CH⁶⁺ at a bond length of 5, lowest δ state: bounding the electron's mean position along the axis from both sides by a moment bootstrap

An electron moves around two fixed nuclei on the z axis: A, of charge 6, at z = −2.5, and B, of charge 1, at z = 2.5. Its distances are a from A and b from B. E is the lowest level with angular momentum 2 about the z axis. In atomic units, without the constant Coulomb energy between A and B,
  H = −∇²/2 + V, with V = −6/a − 1/b.
Take it as known from a trial state that E ≤ −2.19298. The trial state's other means are not bounds, however. The task is to bound the electron's mean position along the axis in the exact state, without a basis set.

The configurations are |a − b| ≤ 5 ≤ a + b. Let c = (a² + b² − 25)/(2ab), the cosine of the angle between the directions to A and B. The lowest state is unique and has no nodes beyond those that its symmetry forces, so it is χ times a function of a and b, where χ = (x + iy)². As ∇²χ = 0, ∇²(χf) = χΔf, where Δf = ∇²f + 2∇χ·∇f/χ. Then
  |∇a|² = 1, |∇b|² = 1, ∇a·∇b = c, Δa = 6/a, Δb = 6/b.
The quantity to bound is the mean of O = a²/10 − b²/10. In the trial state, which comes from a large variational calculation, this mean is about −2.464 (computed).

Let ψ be the lowest state, ⟨X⟩ the mean of X with weight |ψ|², and g = ∇ ln(ψ/χ). For any function f, ⟨f(H − E)⟩ = 0, which after integrating by parts reads
  ⟨f|g|²/2 + f(V − E) − Δf/4⟩ = 0.
For any vector field Y, integrating by parts gives
  ⟨Y·g + div Y/2⟩ = 0,
where div includes the weight |χ|², so that div(h∇v) = ∇h·∇v + hΔv. Here Y and ∇f must stay bounded near the charges, have no jumps, and grow at most like a power, so that no boundary term is left. The bootstrap keeps a few of these identities, forgets that they come from a wave function, and allows any probability distribution of the configuration and of g that satisfies them. The bound is the most extreme mean of any allowed distribution. An identity that this distribution already satisfies can't improve it alone. One that it violates may not either, if other distributions tie with it. To prove a bound, add the identities with multipliers, so that f and Y become sums. Completing the square in g gives
  ⟨f(V − E) − Δf/4 + div Y/2 − |Y|²/(2f)⟩ ≤ 0, provided that f ≥ 0.
As f ≥ 0, this stays true with E raised to −2.19298. Call the function in these brackets U. Then if O + U ≥ C everywhere, ⟨O⟩ ≥ C, and if O − U ≤ C everywhere, ⟨O⟩ ≤ C. “Proved” means that this was verified rigorously for all configurations by Bernstein subdivision. Proved bounds are rounded outwards. Limits are for ε → 0⁺, and a vanishing probability can still add to a mean that is large there. The distributions are rounded, so they meet even the kept identities only to within about 3% of their terms.

Each round scans a list of 27 simple identities (26 for the upper bound) for single additions, taking each f with its matching Y. It also looks for groups, by adding all the identities up to some degree and, if they gain, dropping the least useful in turn. It sets aside additions that gain too little, are numerically doubtful, or would bring more than 6 new identities or 14 in all. Of the rest it keeps the one with the largest estimate of ln(old gap/new gap)/(n + 1), even if another has a better bound. Here n is the number of identities added, and the gap is to the trial state's mean of O. Any other additions shown are picked afterwards, and only if their bounds are worse and don't nearly tie. The tests on the distributions also come afterwards, and play no part in the choice.

First the lower bound. Start with (1), (2) and (3):
  (1) f = 1: ⟨|g|²⟩/2 − 6⟨1/a⟩ − ⟨1/b⟩ − E = 0.
  (2) Y = ∇a: ⟨∇a·g⟩ + 3⟨1/a⟩ = 0.
  (3) Y = ∇b: ⟨∇b·g⟩ + 3⟨1/b⟩ = 0.
No bound is found with these alone, so the search first adds (4), (5) and (6):
  (4) f = b: ⟨b|g|²⟩/2 − 3⟨1/b⟩/2 − 1 − 6⟨b/a⟩ − E⟨b⟩ = 0.
  (5) Y = b∇a: ⟨b∇a·g⟩ + 3⟨b/a⟩ + ⟨c⟩/2 = 0.
  (6) Y = b∇b: ⟨b∇b·g⟩ + 7/2 = 0.
With f = 0.54 + 2.57b and Y = (2 + 5b)∇a + (1.7 − 0.16b)∇b, ⟨O⟩ ≥ −2.615 is proved.
The allowed distribution with the smallest ⟨O⟩ is about this one (computed), which no wave function has:
  probability 0.904 at a = 1.41, b = 5.08 (on the side of A), with g = −2.02∇a − 0.065∇b
  probability 0.092 at a = 2.6, b = 7.6 (on the axis, on the side of A), with g = −1.99∇a − 0.024∇b
  probability 0.004 at a = 5.3, b = 0.3 (on the axis, on the side of B), with g = −2.67∇a − 1.26∇b

Round 1. Some of the candidate identities, tested on this distribution with E = −2.19298:
  (7) Y = a∇b: ⟨a∇b·g⟩ + 3⟨a/b⟩ + ⟨c⟩/2 = 0.
    Here the left side is −1.15 + 1.06 + 0.14 ≈ 0.05.
  (8) Y = a∇a: ⟨a∇a·g⟩ + 7/2 = 0.
    Here the left side is −3.16 + 3.50 ≈ 0.34.
  (9) f = a²b: ⟨a²b|g|²⟩/2 − 3⟨a²/b⟩/2 − 7⟨b⟩/2 − ⟨a²⟩ − 6⟨ab⟩ − ⟨ac⟩ − E⟨a²b⟩ = 0.
    Here the left side is 28.7 − 1.2 − 18.5 − 2.5 − 49.8 − 0.5 + 30.5 ≈ −13.3.
  (10) Y = a²b∇b: ⟨a²b∇b·g⟩ + 7⟨a²⟩/2 + ⟨abc⟩ = 0.
    Here the left side is −13.8 + 8.9 + 3.1 ≈ −1.8.
  (11) f = a: ⟨a|g|²⟩/2 − 3⟨1/a⟩/2 − 6 − ⟨a/b⟩ − E⟨a⟩ = 0.
    Here the left side is 3.28 − 1.02 − 6.00 − 0.35 + 3.37 ≈ −0.72.
  (12) Y = a²b∇a: ⟨a²b∇a·g⟩ + 4⟨ab⟩ + ⟨a²c⟩/2 = 0.
    Here the left side is −28.2 + 33.2 + 0.5 ≈ 5.5.
  (13) f = b²: ⟨b²|g|²⟩/2 − 7/2 − 6⟨b²/a⟩ − ⟨b⟩ − E⟨b²⟩ = 0.
    Here the left side is 59 − 4 − 112 − 5 + 63 ≈ 1.
  (14) Y = b²∇a: ⟨b²∇a·g⟩ + 3⟨b²/a⟩ + ⟨bc⟩ = 0.
    Here the left side is −58.1 + 55.8 + 1.6 ≈ −0.7.
  (15) Y = b²∇b: ⟨b²∇b·g⟩ + 4⟨b⟩ = 0.
    Here the left side is −21.4 + 21.2 ≈ −0.2.
Adding identities to those kept so far would give (computed):
  (7): ⟨O⟩ ≥ −2.610
  (8): ⟨O⟩ ≥ −2.592
  (7), (8) and (11): ⟨O⟩ ≥ −2.583
  (13), (14) and (15): ⟨O⟩ ≥ −2.605
  (9), (10) and (12): ⟨O⟩ ≥ −2.491
Keep (9), (10) and (12). Leaving one of them out would give, for example (computed):
  (9) and (10) alone: no gain (meaning under about 1% of what is left to gain)
  (9) and (12) alone: no gain
With f = 0.616 + 2.02b + 0.0005a²b and Y = (1.5 + 4b + 0.018a²b)∇a + (1.33 − 0.12b − 0.018a²b)∇b, ⟨O⟩ ≥ −2.492 is proved.
The allowed distribution with the smallest ⟨O⟩ is about this one (computed), which no wave function has:
  probability 0.744 at a = 1.37, b = 5.17 (on the side of A), with g = −2.02∇a − 0.048∇b
  probability 0.13 at a = 3.2, b = 4.2 (on the side of A), with g = −2.09∇a − 0.0057∇b
  probability 0.096 at a = 2.6, b = 7.6 (on the axis, on the side of A), with g = −2.05∇a + 0.032∇b
  probability 0.03 at a = 0.5, b = 4.5 (between A and B, on the side of A), with g = −2.01∇a − 0.079∇b

Round 2. Some of the candidate identities, tested on this distribution with E = −2.19298:
  (8) as above.
    Here the left side is −3.47 + 3.50 ≈ 0.03.
  (16) f = a²: ⟨a²|g|²⟩/2 − 7/2 − ⟨a²/b⟩ − 6⟨a⟩ − E⟨a²⟩ = 0.
    Here the left side is 7.1 − 3.5 − 0.7 − 10.2 + 7.4 ≈ 0.1.
  (17) Y = a²∇b: ⟨a²∇b·g⟩ + 3⟨a²/b⟩ + ⟨ac⟩ = 0.
    Here the left side is −2.39 + 2.02 + 0.54 ≈ 0.17.
  (18) Y = a²∇a: ⟨a²∇a·g⟩ + 4⟨a⟩ = 0.
    Here the left side is −6.94 + 6.80 ≈ −0.14.
  (14) as above.
    Here the left side is −57.6 + 55.7 + 1.6 ≈ −0.3.
  (19) f = ab: ⟨ab|g|²⟩/2 − 3⟨a/b⟩/2 − 3⟨b/a⟩/2 − ⟨a⟩ − 6⟨b⟩ − ⟨c⟩/2 − E⟨ab⟩ = 0.
    Here the left side is 18.7 − 0.5 − 5.3 − 1.7 − 31.5 − 0.1 + 19.7 ≈ −0.7.
  (20) Y = ab∇a: ⟨ab∇a·g⟩ + 7⟨b⟩/2 + ⟨ac⟩/2 = 0.
    Here the left side is −18.3 + 18.4 + 0.3 ≈ 0.4.
  (21) Y = ab∇b: ⟨ab∇b·g⟩ + 7⟨a⟩/2 + ⟨bc⟩/2 = 0.
    Here the left side is −7.06 + 5.95 + 0.82 ≈ −0.29.
  (11) as above.
    Here the left side is 3.55 − 1.02 − 6.00 − 0.33 + 3.73 ≈ −0.07.
  (7) as above.
    Here the left side is −1.14 + 1.00 + 0.13 ≈ −0.01.
Adding identities to those kept so far would give (computed):
  (8): no gain
  (16), (17) and (18): ⟨O⟩ ≥ −2.4718
  (14): ⟨O⟩ ≥ −2.4889
  (19), (20) and (21): ⟨O⟩ ≥ −2.4786
  (7), (8) and (11): ⟨O⟩ ≥ −2.4818
Keep (16), (17) and (18). Leaving one of them out would give, for example (computed):
  (16) and (17) alone: ⟨O⟩ ≥ −2.4838
  (16) and (18) alone: ⟨O⟩ ≥ −2.4873
With f = 11.8761 + 1.7743b − 0.27a² + 0.03666a²b and Y = (24 + 3.5b − 0.6a² + 0.095a²b)∇a + (1.34 − 0.12b + 0.13a² − 0.026a²b)∇b, ⟨O⟩ ≥ −2.4722 is proved.

Round 3. Adding identities to those kept so far would give (computed):
  (7), (8) and (11): ⟨O⟩ ≥ −2.4701
  (14): ⟨O⟩ ≥ −2.4697
  (7): ⟨O⟩ ≥ −2.4702
Keep (14). With f = 7.94085 + 1.978b − 0.155a² + 0.00896a²b and Y = (15.439 + 4.27b − 0.3a² − 0.045b² + 0.026a²b)∇a + (1.475 − 0.15b + 0.04a² − 0.0097a²b)∇b, ⟨O⟩ ≥ −2.4699 is proved.
One more round was tried, but did not end in a better proved bound.

Now the upper bound. Start with (1), (2) and (3).
No bound is found with these alone, so the search first adds (16), (17) and (18).
With f = 13.41 + 0.016a² and Y = (27 − 0.2a²)∇a + (0.8 + 0.2a²)∇b, ⟨O⟩ ≤ −2.16 is proved.
The allowed distribution with the largest ⟨O⟩ is about this one (computed), which no wave function has:
  probability 0.832 at a = 1.77, b = 4.86 (on the side of A), with g = −1.96∇a − 0.11∇b
  probability 0.16 at a = 0.83, b = 5.83 (on the axis, on the side of A), with g = −2∇a − 0.07∇b
  probability 0.008 at a = 10, b = 6 (on the side of B), with g = −0.466∇a − 1.39∇b

Round 1. Some of the candidate identities, tested on this distribution with E = −2.19298:
  (6) as above.
    Here the left side is −3.27 + 3.50 ≈ 0.23.
  (4) as above.
    Here the left side is 10.0 − 0.3 − 1.0 − 20.5 + 11.0 ≈ −0.8.
  (8) as above.
    Here the left side is −3.32 + 3.50 ≈ 0.18.
Adding identities to those kept so far would give (computed):
  (6): ⟨O⟩ ≤ −2.188
  (4): ⟨O⟩ ≤ −2.322
  (8): ⟨O⟩ ≤ −2.213
Keep (4). With f = 9.478 − 0.306b + 0.032a² and Y = (15.9 − 0.09a²)∇a + (0.78 + 0.1a²)∇b, ⟨O⟩ ≤ −2.318 is proved.
The allowed distribution with the largest ⟨O⟩ is about this one (computed), which no wave function has:
  probability 0.865 at a = 1.81, b = 5.27 (on the side of A), with g = −1.96∇a − 0.14∇b
  probability 0.13 at a = 1.22, b = 4.53 (on the side of A), with g = −1.94∇a − 0.11∇b
  probability 0.005 at a = 12, b = 7 (on the axis, on the side of B), with g = −0.25∇a − 1.27∇b
  probability 0.078ε at a = ε, b = 5 + ε (at A), with g = −2∇a − 0.098∇b
  probability 0.008ε at a = 5 + ε, b = ε (at B), with g = −1.33∇a − 0.32∇b

Round 2. Some of the candidate identities, tested on this distribution with E = −2.19298:
  (6) as above.
    Here the left side is −3.28 + 3.50 ≈ 0.22.
  (13) as above.
    Here the left side is 54 − 4 − 105 − 5 + 59 ≈ −1.
  (15) as above.
    Here the left side is −17.6 + 20.7 ≈ 3.1.
  (22) f = b³: ⟨b³|g|²⟩/2 − 6⟨b⟩ − 6⟨b³/a⟩ − ⟨b²⟩ − E⟨b³⟩ = 0.
    Here the left side is 280 − 31 − 538 − 27 + 308 ≈ −8.
  (23) Y = a³∇a: ⟨a³∇a·g⟩ + 9⟨a²⟩/2 = 0.
    Here the left side is −23.9 + 16.9 ≈ −7.0.
  (7) as above.
    Here the left side is −1.22 + 1.14 + 0.12 ≈ 0.04.
Adding identities to those kept so far would give (computed):
  (6), (13), (15), (22) and (23): ⟨O⟩ ≤ −2.375
  (7): ⟨O⟩ ≤ −2.328
  (6): ⟨O⟩ ≤ −2.338
Keep (6), (13), (15), (22) and (23). Leaving one of them out would give, for example (computed):
  (6), (13), (22) and (23) alone: ⟨O⟩ ≤ −2.371
  (6), (13), (15) and (22) alone: ⟨O⟩ ≤ −2.345
With f = 13.41 − 0.14b + 0.07a² − 0.04b² + 0.0043b³ and Y = (24.5 + 0.03a² − 0.009a³)∇a + (1.24 − 0.23b + 0.15a² + 0.03b²)∇b, ⟨O⟩ ≤ −2.371 is proved.
The allowed distribution with the largest ⟨O⟩ is left out, because once rounded it would make an addition that gains look useless.

Round 3. Adding identities to those kept so far would give (computed):
  (14): ⟨O⟩ ≤ −2.393
  (5): ⟨O⟩ ≤ −2.390
  (7): no gain
  (7), (8) and (11): ⟨O⟩ ≤ −2.385
Keep (14). With f = 11.325 − 0.12b + 0.0925a² − 0.15b² + 0.006b³ and Y = (20.2 + 0.09a² − 0.19b² − 0.009a³)∇a + (1.28 − 0.35b + 0.13a² + 0.03b²)∇b, ⟨O⟩ ≤ −2.39 is proved.
The allowed distribution with the largest ⟨O⟩ is about this one (computed), which no wave function has:
  probability 0.46696 at a = 2.15, b = 5.64 (on the side of A), with g = −1.96∇a − 0.12∇b
  probability 0.42 at a = 1.27, b = 4.6 (on the side of A), with g = −1.96∇a − 0.062∇b
  probability 0.099 at a = 1.14, b = 6.14 (on the axis, on the side of A), with g = −2.04∇a − 0.067∇b
  probability 0.014 at a = 6.6, b = 1.6 (on the axis, on the side of B), with g = −1.42∇a − 0.436∇b
  probability 0.00003 at a = 12, b = 17 (on the axis, on the side of A), with g = 4.27∇a − 2.6∇b
  probability 0.00001 at a = 45, b = 40 (on the axis, on the side of B), with g = 2.73∇a − 0.884∇b
  probability 0.026ε at a = ε, b = 5 + ε (at A), with g = −2∇a − 0.036∇b

Round 4. Some of the candidate identities, tested on this distribution with E = −2.19298:
  (20) as above.
    Here the left side is −17.9 + 18.2 + 0.3 ≈ 0.6.
  (5) as above.
    Here the left side is −10.4 + 10.2 + 0.1 ≈ −0.1.
  (24) Y = b³∇a: ⟨b³∇a·g⟩ + 3⟨b³/a⟩ + 3⟨b²c⟩/2 = 0.
    Here the left side is −296 + 284 + 14 ≈ 2.
  (7) as above.
    Here the left side is −1.29 + 1.11 + 0.13 ≈ −0.05.
Adding identities to those kept so far would give (computed):
  (20): ⟨O⟩ ≤ −2.397
  (5): ⟨O⟩ ≤ −2.395
  (24): ⟨O⟩ ≤ −2.406
  (7): ⟨O⟩ ≤ −2.397
Keep (24). With f = 12.219 − 0.406b + 0.106a² − 0.18b² + 0.008b³ and Y = (21.26 + 0.14a² − 0.38b² − 0.013a³ + 0.013b³)∇a + (1.515 − 0.55b + 0.13a² + 0.05b²)∇b, ⟨O⟩ ≤ −2.403 is proved.

Together, −2.4699 ≤ ⟨O⟩ ≤ −2.403.